Four spins coupled to three boson modes

X and Z are Pauli matrices, a string is a product of them, and a₁, a₂ and a₃ annihilate bosons. Enclose the lowest eigenvalue E₀ of
  (a) H = −Z₂Z₄ + Z₃Z₄ − 3X₁ − 3X₂ − 4X₃ − 2X₄ + 4a₁†a₁ + (a₁ + a₁†)(Z₁ + Z₂ + Z₃) + 4a₂†a₂ + (a₂ + a₂†)(−Z₁ + 2Z₂ + Z₄) + a₃†a₃ + (a₃ + a₃†)(2Z₁ − Z₃ + 2Z₄)
  (b) H = −2Z₂Z₄ + Z₃Z₄ − 2X₁ − 4X₂ − 3X₃ − X₄ + 4a₁†a₁ + (a₁ + a₁†)(Z₁ + Z₂ + Z₃) + 2a₂†a₂ + (a₂ + a₂†)(−Z₁ + Z₂ + 2Z₄) + 4a₃†a₃ + (a₃ + a₃†)(−Z₁ − Z₃ + Z₄)
  (c) H = Z₂Z₄ − Z₃Z₄ − X₁ − 3X₂ − X₃ − X₄ + a₁†a₁ + (a₁ + a₁†)(2Z₁ + 2Z₂ + Z₃) + a₂†a₂ + (a₂ + a₂†)(2Z₁ + Z₂ + 2Z₄) + 2a₃†a₃ + (a₃ + a₃†)(2Z₁ − Z₃ + Z₄)

Bounds are rounded outwards (lower ones down, upper ones up). Percentages come from the rounded numbers as printed.

(a) A mode of frequency ω that couples to a spin operator Q has ωa†a + (a + a†)Q = ω(a + Q/ω)†(a + Q/ω) − Q²/ω. The first term is nonnegative, and is dropped. Here Q²/ω is
  (Z₁ + Z₂ + Z₃)²/4 = 3/4 + (1/2)Z₁Z₂ + (1/2)Z₁Z₃ + (1/2)Z₂Z₃, for a₁
  (−Z₁ + 2Z₂ + Z₄)²/4 = 3/2 − Z₁Z₂ − (1/2)Z₁Z₄ + Z₂Z₄, for a₂
  (2Z₁ − Z₃ + 2Z₄)²/1 = 9 − 4Z₁Z₃ + 8Z₁Z₄ − 4Z₃Z₄, for a₃
so H ≥ −45/4 + K, with K = −2Z₂Z₄ + 5Z₃Z₄ − 3X₁ − 3X₂ − 4X₃ − 2X₄ + (1/2)Z₁Z₂ + (7/2)Z₁Z₃ − (1/2)Z₂Z₃ − (15/2)Z₁Z₄. On any set of mutually anticommuting strings P, Σ⟨P⟩² ≤ 1, because the operator Σ⟨P⟩P has the mean Σ⟨P⟩² and squares to that same number. These inequalities can be added with weights. The weighted sets
  1 × {X₂, Z₁Z₂}
  2 × {X₁, Z₁Z₃}
  4 × {X₃, Z₁Z₃}
  1 × {X₂, Z₂Z₃}
  7 × {X₁, Z₁Z₄}
  6 × {X₄, Z₁Z₄}
  4 × {Z₂Z₄, X₂}
  8 × {Z₃Z₄, X₃}
add up to 4⟨Z₂Z₄⟩² + 8⟨Z₃Z₄⟩² + 9⟨X₁⟩² + 6⟨X₂⟩² + 12⟨X₃⟩² + 6⟨X₄⟩² + ⟨Z₁Z₂⟩² + 6⟨Z₁Z₃⟩² + ⟨Z₂Z₃⟩² + 13⟨Z₁Z₄⟩² ≤ 33. By Cauchy–Schwarz, with each squared coupling divided by its coefficient in that sum,
  ⟨K⟩² ≤ 33·(4/4 + 25/8 + 9/9 + 9/6 + 16/12 + 4/6 + (1/4)/1 + (49/4)/6 + (1/4)/1 + (225/4)/13) = 26587/52,
so E₀ ≥ −33.8617.

For an upper bound, give the spins (⟨Z⟩, ⟨X⟩) = (−0.96, 0.28), (−0.6, 0.8), (0.96, 0.28), (−1, 0), so that ⟨Q⟩ is −0.6 for a₁, −1.24 for a₂ and −4.88 for a₃. A coherent state with a = −⟨Q⟩/ω adds −⟨Q⟩²/ω, and ⟨H⟩ = −(−0.6)·(−1) + 0.96·(−1) − 3·0.28 − 3·0.8 − 4·0.28 − 0.25·0.36 − 0.25·1.5376 − 23.8144 = −30.2088.

Hence −33.8617 ≤ E₀ ≤ −30.2088, a gap of 12% of the trial energy's depth below the mean over all spin states with no bosons (at 0).

(b) Here Q²/ω is
  (Z₁ + Z₂ + Z₃)²/4 = 3/4 + (1/2)Z₁Z₂ + (1/2)Z₁Z₃ + (1/2)Z₂Z₃, for a₁
  (−Z₁ + Z₂ + 2Z₄)²/2 = 3 − Z₁Z₂ − 2Z₁Z₄ + 2Z₂Z₄, for a₂
  (−Z₁ − Z₃ + Z₄)²/4 = 3/4 + (1/2)Z₁Z₃ − (1/2)Z₁Z₄ − (1/2)Z₃Z₄, for a₃
so H ≥ −9/2 + K, with K = −4Z₂Z₄ + (3/2)Z₃Z₄ − 2X₁ − 4X₂ − 3X₃ − X₄ + (1/2)Z₁Z₂ − Z₁Z₃ − (1/2)Z₂Z₃ + (5/2)Z₁Z₄. The weighted sets
  1 × {X₁, Z₁Z₂}
  2 × {X₃, Z₁Z₃}
  1 × {X₃, Z₂Z₃}
  3 × {X₁, Z₁Z₄}
  2 × {X₄, Z₁Z₄}
  8 × {Z₂Z₄, X₂}
  3 × {Z₃Z₄, X₃}
add up to 8⟨Z₂Z₄⟩² + 3⟨Z₃Z₄⟩² + 4⟨X₁⟩² + 8⟨X₂⟩² + 6⟨X₃⟩² + 2⟨X₄⟩² + ⟨Z₁Z₂⟩² + 2⟨Z₁Z₃⟩² + ⟨Z₂Z₃⟩² + 5⟨Z₁Z₄⟩² ≤ 20. By Cauchy–Schwarz,
  ⟨K⟩² ≤ 20·(16/8 + (9/4)/3 + 4/4 + 16/8 + 9/6 + 1/2 + (1/4)/1 + 1/2 + (1/4)/1 + (25/4)/5) = 200,
so E₀ ≥ −9/2 − 10√2 ≥ −18.6422.

For an upper bound, give the spins (⟨Z⟩, ⟨X⟩) = (−0.96, 0.28), (0.8, 0.6), (−0.6, 0.8), (1, 0), so that ⟨Q⟩ is −0.76 for a₁, 3.76 for a₂ and 2.56 for a₃. Then ⟨H⟩ = −2·0.8 − 0.6 − 2·0.28 − 4·0.6 − 3·0.8 − 0.25·0.5776 − 0.5·14.1376 − 0.25·6.5536 = −16.4116.

Hence −18.6422 ≤ E₀ ≤ −16.4116, a gap of 14% of the trial energy's depth below the mean over all spin states with no bosons (at 0).

(c) Here Q²/ω is
  (2Z₁ + 2Z₂ + Z₃)²/1 = 9 + 8Z₁Z₂ + 4Z₁Z₃ + 4Z₂Z₃, for a₁
  (2Z₁ + Z₂ + 2Z₄)²/1 = 9 + 4Z₁Z₂ + 8Z₁Z₄ + 4Z₂Z₄, for a₂
  (2Z₁ − Z₃ + Z₄)²/2 = 3 − 2Z₁Z₃ + 2Z₁Z₄ − Z₃Z₄, for a₃
so H ≥ −21 + K, with K = −3Z₂Z₄ − X₁ − 3X₂ − X₃ − X₄ − 12Z₁Z₂ − 2Z₁Z₃ − 4Z₂Z₃ − 10Z₁Z₄. The weighted sets
  12 × {X₂, Z₁Z₂}
  2 × {X₃, Z₁Z₃}
  1 × {X₂, Z₂Z₃}
  3 × {X₃, Z₂Z₃}
  5 × {X₁, Z₁Z₄}
  5 × {X₄, Z₁Z₄}
  3 × {Z₂Z₄, X₂}
add up to 3⟨Z₂Z₄⟩² + 5⟨X₁⟩² + 16⟨X₂⟩² + 5⟨X₃⟩² + 5⟨X₄⟩² + 12⟨Z₁Z₂⟩² + 2⟨Z₁Z₃⟩² + 4⟨Z₂Z₃⟩² + 10⟨Z₁Z₄⟩² ≤ 31. By Cauchy–Schwarz,
  ⟨K⟩² ≤ 31·(9/3 + 1/5 + 9/16 + 1/5 + 1/5 + 144/12 + 4/2 + 16/4 + 100/10) = 79763/80,
so E₀ ≥ −52.5760.

For an upper bound, give the spins (⟨Z⟩, ⟨X⟩) = (1, 0), (1, 0), (1, 0), (1, 0), so that ⟨Q⟩ is 5 for a₁, 5 for a₂ and 2 for a₃. Then ⟨H⟩ = 1 − 1 − 25 − 25 − 0.5·4 = −52.

Hence −52.5760 ≤ E₀ ≤ −52, a gap of 1.1% of the trial energy's depth below the mean over all spin states with no bosons (at 0).